A strict-correlation bound on the ground state of five electrons hopping on 6 sites in a row

A finite lattice model has five spin-½ electrons, at most two per site. The sites are at A 0, B 1, C 2, D 3, E 4, F 5. The Coulomb pair energy 60/r is rounded to w = 60, 30, 20, 15, 12 at distances r = 1, 2, 3, 4, 5. A pair on one site has w = 90. A trap 12r² around C gives the rounded site energies v = A 48, B 12, C 0, D 12, E 48, F 108. With n_i counting the particles on site i, the Hamiltonian is Ĥ = T + Σ v_i n_i + W, where W is the total repulsion and T hops with amplitude −t = −15 along the bonds AB, BC, CD, DE, EF. E₀ is its lowest eigenvalue.

Bounds are rounded outwards (lower ones down, upper ones up). Gaps come from the printed numbers.

The pair energies are
   A  B  C  D  E  F
A 90 60 30 20 15 12
B    90 60 30 20 15
C       90 60 30 20
D          90 60 30
E             90 60
F                90

Upper bounds. Without hopping, the best configuration (list of occupied sites) is ABCDE, with repulsion 60 + 30 + 20 + 15 + 60 + 30 + 20 + 60 + 30 + 60 = 385 and site energy 120, so E₀ ≤ 505. A trial vector from diagonalizing 300 states of least |S_z| gives E₀ ≤ 443.48, with ⟨n⟩ = A 1.04, B 0.91, C 0.98, D 0.89, E 0.89, F 0.29. Gaps are relative to the 61.52 that hopping gains.

Lower bounds. For any potential u, Ĥ = (T + Σ (v_i + u_i) n_i) + (W − Σ u_i n_i). The first part describes free fermions, and is at least the sum of its lowest filled levels, which are rounded down here. The second is classical, and is at least its minimum over the 126 configurations.
1. Take u = 0. The filled levels sum to −2·17.39 + 2·6.43 + 22.57 = 0.65. The classical minimum is 314, at AACEF (tied with ABDFF). So E₀ ≥ 314.65 (gap 209%).
2. Take u = −v, which leaves bare hopping. The filled levels sum to −2·27.03 − 2·18.71 − 6.68 = −98.16. The classical minimum is 385 + 120 = 505, at ABCDE. So E₀ ≥ 406.84 (gap 60%).
3. Take the mean field of the trial occupations, Σ_{j≠i} w_ij ⟨n_j⟩ + 45⟨n_i⟩, rounded and shifted: u = (26, 72, 77, 70, 35, 0). The filled levels sum to 2·53.68 + 2·63.91 + 75.71 = 310.89. The classical minimum is 337 − 245 = 92, at ABCDF. So E₀ ≥ 402.89 (gap 66%).
4. Maximize over u, which is Kohn–Sham theory with the strictly correlated functional, and round: u = (38, 74, 85, 75, 48, 0). The filled levels sum to 2·60.24 + 2·72.13 + 85.64 = 350.38. The classical minimum is 385 − 320 = 65, at ABCDE (tied with ABCDF). So E₀ ≥ 415.38 (gap 46%).

Before u is rounded, mixtures of the free ground states and of the classical minima share one density, A 1.00, B 1.00, C 1.00, D 1.00, E 0.79, F 0.21 (uncertified). The determinant of the filled levels is itself a trial state, with energy at most 457.8. The gap of 28.10 has two sources: the trial vector lies 8.91 above step 4's sum of levels and 19.19 above its classical minimum. Eight of the vector's likeliest configurations are
configuration | repulsion W | Σu | W − Σu above its minimum | probability
ABCDE | 385 | 320 | 0 | 0.280
ABCDF | 337 | 272 | 0 | 0.101
ABCEE | 370 | 293 | 12 | 0.076
AACDE | 370 | 284 | 21 | 0.061
ABDDE | 405 | 310 | 30 | 0.035
ABCEF | 322 | 245 | 12 | 0.033
BBCDE | 460 | 356 | 39 | 0.033
ACCDE | 425 | 331 | 29 | 0.030

Changing the hopping, with u optimized anew and each gap relative to that hopping's gain:
t | E₀ ≥, with u = 0 | E₀ ≥, best u | E₀ ≤ | gap
1 | 349.7 | 499.458 | 504.507 | 1024%
3 | 347.8 | 487.99 | 500.78 | 303%
10 | 331.9 | 446.01 | 470.99 | 73%
15 | 314.6 | 415.38 | 443.48 | 46%
30 | 244.5 | 322.94 | 353.02 | 20%
100 | −180.1 | −122.93 | −95.65 | 4.5%